Rabi-coupled bosons on the body-centred cubic lattice at filling 1/2

Each site of the infinite body-centred cubic lattice holds any number of bosons a and b, with n = n_a + n_b. A site has 8 neighbours.
H = −Σ_⟨ij⟩ K_ij + Σ u_i, with K_ij = a_i†a_j + b_i†b_j + h.c. and u = 50n_a(n_a − 1) + 50n_b(n_b − 1) + 200n_a n_b − 4(a†b + b†a).
Bound e, the lowest energy per site at mean density ⟨n⟩ = 1/2.

Bounds and percentage ranges are rounded outwards (lower ends down, upper ends up). Gaps and other percentages come from the printed numbers.

Anderson's bound writes H as a sum of overlapping cluster Hamiltonians h, each at least its lowest level. Single bonds need no chemical potential here. Each h conserves N = Σ n, so small N can be diagonalized (levels at or near the minimum are rounded down, to certified floors). For the tail of large N, h is bounded by a sum of one-site floors, since ±K_ij ≤ n_i + n_j, and minimizing over the composition, with a†b + b†a ≤ n, gives u ≥ 50n² − 54n.
A bond has h = −K₁₂ + (1/8)(u₁ + u₂). On |b, b⟩, |a, b⟩, |a, a⟩, |b², 0⟩, |ab, 0⟩, |a², 0⟩ (symmetrized) it is [0, −½√2, 0, −2, 0, 0; −½√2, 0, −½√2, 0, −2, 0; 0, −½√2, 0, 0, 0, −2; −2, 0, 0, 25/2, −½√2, 0; 0, −2, 0, −½√2, 25, −½√2; 0, 0, −2, 0, −½√2, 25/2]. For N = 0…2 the lowest levels are 0, −1.5001, −1.236. For whole n the floor is 6.25n² − 7.75n ≥ 10n − 11.5 on each end, so h ≥ 10N − 23, which is at least 7 from N = 3 on. So e ≥ 4 × (−1.5001) ≥ −6.001.

For the star of bonds around a site, let h be 0.49u + 2.28n at the centre, plus the mean of 0.51u + 2.29n − 4K over its 8 neighbours. For N = 0…9 the lowest levels are 0, −1.246, −1.719, −1.982, −2.1036, −2.1045, −1.985, −1.724, −1.255, 0.038. For whole n the floor is 24.5n² − 28.18n ≥ 5.8n − 9.48 on the centre and 3.1875n² − 3.65625n ≥ 5.8n − 6.26875 on each of 8 tips, so h ≥ 5.8N − 59.63, which is at least −1.63 from N = 10 on. The stars add up to H with u replaced by u + 4.57n, so e ≥ −2.285 − 2.1045 ≥ −4.390.

Trial states bound e from above. The best Gutzwiller product of one-site states that was found has probabilities P(0), P(1), … ≈ 0.501, 0.498, 0.001, <0.001, … with |⟨a⟩| = 0.37 and |⟨b⟩| = 0.37. From its unrounded amplitudes, on-site energy −1.877 and hopping −2.244 give e ≤ −4.121. Products of clusters of 2 sites, holding 1/8 of the bonds, give −4.130. Those of 4 sites, holding 1/4 of the bonds, give −4.140.

In the table, a cluster's bonds first have equal weights within a class, each with its share of its ends. Then each u, n and bond gets its own weight. The chemical potential is optimized for every entry. Sectors up to the listed N are certified one by one, on symmetric states, which hold the lowest level by Perron–Frobenius. Gaps from the reweighted bounds to −4.140 are relative to T = 2.26, the size of the hopping energy in the cluster product.
clusters | sites | N ≤ | states in the largest sector | e ≥ (equal) | e ≥ (reweighted) | gap | seconds
bonds | 2 | 18 | 670 | −6.001 | −6.001 | 82% | 0.2
pairs of adjacent bonds | 3 | 5 | 136 | −4.942 | −4.942 | 35% | 0.07
4-rings | 4, 4 | 6 | 269 | −4.940 | −4.940 | 35% | 0.2
stars | 9 | 13 | 59216 | −4.390 | −4.389 | 11% | 34

For the stars, leaving the weights of n or of u unoptimized gives −4.389 or −4.390. With all weights free, also making equivalent sites agree on every P(n) up to n = 4 adds nothing visible. At the reweighted optimum (−4.389) the 9-site cluster has N = 4 and 5 with weights 0.50 and 0.50, and P(n) ≈ 0.501, 0.498, 0.001, <0.001, … on a site of degree 8, against 0.501, 0.498, 0.001, <0.001, … in the cluster product. Thus −4.389 ≤ e ≤ −4.140, and the Gutzwiller bound is too high by 0.84% to 12% of T.

With the hopping scaled by s, using reweighted 4-rings:
s | e ≥ | Gutzwiller e ≤
1/4 | −2.715 | −2.507
1/2 | −3.443 | −3.030
3/4 | −4.185 | −3.567
5/4 | −5.706 | −4.690
3/2 | −6.484 | −5.274
2 | −8.072 | −6.490
As e is concave in s, the true hopping energy at s = 1 is at least (−8.072 + 4.14)/1 = −3.932 and at most (−4.14 + 2.715)/0.75 = −1.9.